Classical Heisenberg spins on the 1/5-depleted square lattice, with J₁, J₁′, J₂ and J₃

The infinite 1/5-depleted square lattice consists of the integer points (x, y) with x + 2y not divisible by 5, with metric R² = x² + y². Each site has a classical unit vector S in three dimensions, and H = Σ J Sᵢ·Sⱼ, counting each pair once, with couplings labelled by symmetry class.

class | R² | example | pairs per site
1 | 1 | (1,0) to (2,0) | 1
1′ | 1 | (0,1) to (1,1) | 1/2
2 | 2 | (1,0) to (0,1), ends share no class-1 neighbours | 1
3 | 4 | (1,0) to (3,0), a site at its midpoint | 1

Bound the ground-state energy per site, E₀, for (J₁, J₁′, J₂, J₃) = (−8, 8, −3, −3), (5, 4, 3, 1), (−12, 8, −3, 2) and (5, −5, −3, −1).

The Luttinger–Tisza method relaxes |S| = 1 on every site to ⟨|S|²⟩ = 1 on average. The energy is then a quadratic form in Fourier modes, so E₀ ≥ min λ(k), where λ is the lowest eigenvalue of Λ = ½ Σ J e^(ik·r), summed over the separations r from one sublattice to another. Here k·r = ux + vy, and the sublattices are those of (0,1), (0,2), (1,0) and (1,1). The nonzero upper entries are
Λ₁₂ = Λ₃₄ = (1/2)J₁ e^(iv) + (1/2)J₂ e^(i(−u−v)) + (1/2)J₃ e^(2iu)
Λ₁₃ = Λ₂₄ = (1/2)J₁ e^(−iu) + (1/2)J₂ e^(i(u−v)) + (1/2)J₃ e^(2iv)
Λ₁₄ = (1/2)J₁′ e^(iu)
Λ₂₃ = (1/2)J₁′ e^(iv)

Symmetric points of the zone, with some exact eigenvalues, are:
k₁ = (0°, 0°): (J₁′ − 2J₁ − 2J₂ − 2J₃)/2, −J₁′/2 (×2), (2J₁ + J₁′ + 2J₂ + 2J₃)/2
k₂ = (36°, 72°)
k₃ = (108°, 36°): (2J₁ − J₁′ − 2J₂ − 2J₃)/2, J₁′/2 (×2), (2J₂ + 2J₃ − 2J₁ − J₁′)/2

For (−8, 8, −3, −3), in terms of each class's mean C = ⟨Sᵢ·Sⱼ⟩, the energy per site is E = −8C₁ + 4C₁′ − 3C₂ − 3C₃ ≥ −18. A squared sum of the spins a, b, c, … of a cluster is never negative, and averaging it over the cluster's symmetry images constrains these means. Brackets give the classes of its pairs.
On the square a (0,−1), b (−1,0), c (1,0), d (0,1) [ab, ac, bd, cd in class 2; ad, bc in a further class 3′, with R² = 4], ⟨|b + c − a − d|²⟩ = 4 − 8C₂ + 4C₃′, so 1 − 2C₂ + C₃′ ≥ 0. On the 4-site cluster a (1,−1), b (1,0), c (0,1), d (1,1) [bd in 1; ab, cd in 1′; bc in 2; ad in 3; ac in a further class 4, with R² = 5], ⟨|c + 2d − a − 2b|²⟩ = 10 − 8C₁ + 8C₁′ − 4C₂ − 4C₃ − 2C₄, so 5 − 4C₁ + 4C₁′ − 2C₂ − 2C₃ − C₄ ≥ 0. On a (0,−1), b (1,0), c (−1,1), d (0,1), e (1,1) [be, cd in 1; de in 1′; ab, bd in 2; ce in 3; ad in 3′; ac in 4; ae, bc in a further class 4′, with R² = 5], ⟨|2d + 2e − a − b − 2c|²⟩ = 14 − 12C₁ + 8C₁′ − 2C₂ − 8C₃ − 4C₃′ + 4C₄, so 7 − 6C₁ + 4C₁′ − C₂ − 4C₃ − 2C₃′ + 2C₄ ≥ 0. Adding these three with weights 2, 2 and 1 cancels C₃′ and C₄ and leaves L₁ = 19 − 14C₁ + 12C₁′ − 9C₂ − 8C₃ ≥ 0. So E + 10 = (1/3)L₁ + (10/3)(1 − C₁) + (1/3)(1 − C₃) ≥ 0.
In floating point, λ = −10, −8.9443, −6 at the symmetric points. The least found is −10, at k₁.
Collinear spins at azimuth k·r + φ on the site at r (one φ for each sublattice), with k = (0°, 0°), φ = (0°, 0°, 0°, 0°), all at polar angle 90° (as whenever none is given), have C = (1, 1, 1, 1) and E = −10. So E₀ = −10. Relative to the size of the upper bound, the gaps were 80% (bonds) and 0 (squares).

For (5, 4, 3, 1), E = 5C₁ + 2C₁′ + 3C₂ + C₃ ≥ −11.
On (1,0), (0,1), (1,1) [ac in 1; bc in 1′; ab in 2], ⟨|2a + b + c|²⟩ = 6 + 4C₁ + 2C₁′ + 4C₂, so L₂ = 3 + 2C₁ + C₁′ + 2C₂ ≥ 0.
On (1,0), (2,0), (3,0) [ab in 1; bc in 1′; ac in 3], ⟨|2a + b + c|²⟩ = 6 + 4C₁ + 2C₁′ + 4C₃, so L₃ = 3 + 2C₁ + C₁′ + 2C₃ ≥ 0. So E + 7 = (3/2)L₂ + (1/2)L₃ + (1 + C₁) ≥ 0.
Here λ = −7, −5.3852, −3 at the symmetric points. The least found is −7, at k₁.
Collinear spins with k = (0°, 0°), φ = (0°, 180°, 180°, 0°) have C = (−1, 1, −1, −1) and E = −7. So E₀ = −7. The gaps were 57% (bonds) and 0 (squares). The lower bound used only ⟨|S|²⟩ = 1, so it holds for every mode. The uniform mode has eigenvalue 11, so at magnetization M, E ≥ −7 + 18M², and a field h ≥ 36, which adds −hM, saturates the spins.

For (−12, 8, −3, 2), E = −12C₁ + 4C₁′ − 3C₂ + 2C₃ ≥ −21.
On the sites of L₃, ⟨|2a − b + c|²⟩ = 6 − 4C₁ − 2C₁′ + 4C₃, so L₄ = 3 − 2C₁ − C₁′ + 2C₃ ≥ 0.
On the sites of L₂, ⟨|b + 3c − 2a|²⟩ = 14 − 12C₁ + 6C₁′ − 4C₂, so L₅ = 7 − 6C₁ + 3C₁′ − 2C₂ ≥ 0. So E + 15 = (1/2)L₄ + (3/2)L₅ + 2(1 − C₁) + (1 + C₃) ≥ 0.
Here λ = −9, −12.6491, −15 at the symmetric points. The least found is −15, at k₃.
Collinear spins with k = (108°, 36°), φ = (0°, −36°, 108°, 72°) have C = (1, −1, −1, −1) and E = −15. So E₀ = −15. The gaps were 40% (bonds) and 0 (squares).

For (5, −5, −3, −1), E = 5C₁ − (5/2)C₁′ − 3C₂ − C₃ ≥ −23/2.
On the sites of L₂, ⟨|3a − b + 2c|²⟩ = 14 + 12C₁ − 4C₁′ − 6C₂, so L₆ = 7 + 6C₁ − 2C₁′ − 3C₂ ≥ 0.
On the square a (0,−1), b (−1,0), c (1,0), d (0,1) [ab, ac, bd, cd in 2; ad, bc in 3′], ⟨|b + c − a − d|²⟩ = 4 − 8C₂ + 4C₃′, so 1 − 2C₂ + C₃′ ≥ 0. On a (1,−1), b (1,0), c (0,1), d (1,1) [bd in 1; ab, cd in 1′; bc in 2; ad in 3; ac in 4], ⟨|2b + 2d − a − c|²⟩ = 10 + 8C₁ − 8C₁′ − 4C₂ − 4C₃ + 2C₄, so 5 + 4C₁ − 4C₁′ − 2C₂ − 2C₃ + C₄ ≥ 0. On a (0,−1), b (1,0), c (−1,1), d (0,1), e (1,1) [be, cd in 1; de in 1′; ab, bd in 2; ce in 3; ad in 3′; ac in 4; ae, bc in 4′], ⟨|a + b − 2c − 2d + 2e|²⟩ = 14 + 12C₁ − 8C₁′ − 2C₂ − 8C₃ − 4C₃′ − 4C₄, so 7 + 6C₁ − 4C₁′ − C₂ − 4C₃ − 2C₃′ − 2C₄ ≥ 0. Adding these three with weights 2, 2 and 1 cancels C₃′ and C₄ and leaves L₇ = 19 + 14C₁ − 12C₁′ − 9C₂ − 8C₃ ≥ 0. So E + 13/2 = (1/2)L₆ + (1/8)L₇ + (1/4)(1 + C₁) + (3/8)(1 − C₂) ≥ 0.
Here λ = −7/2, −5.5902, −13/2 at the symmetric points. The least found is −13/2, at k₃.
Collinear spins with k = (108°, 36°), φ = (0°, 144°, −72°, 72°) have C = (−1, −1, 1, 1) and E = −13/2. So E₀ = −13/2. The gaps were 77% (bonds) and 0 (squares).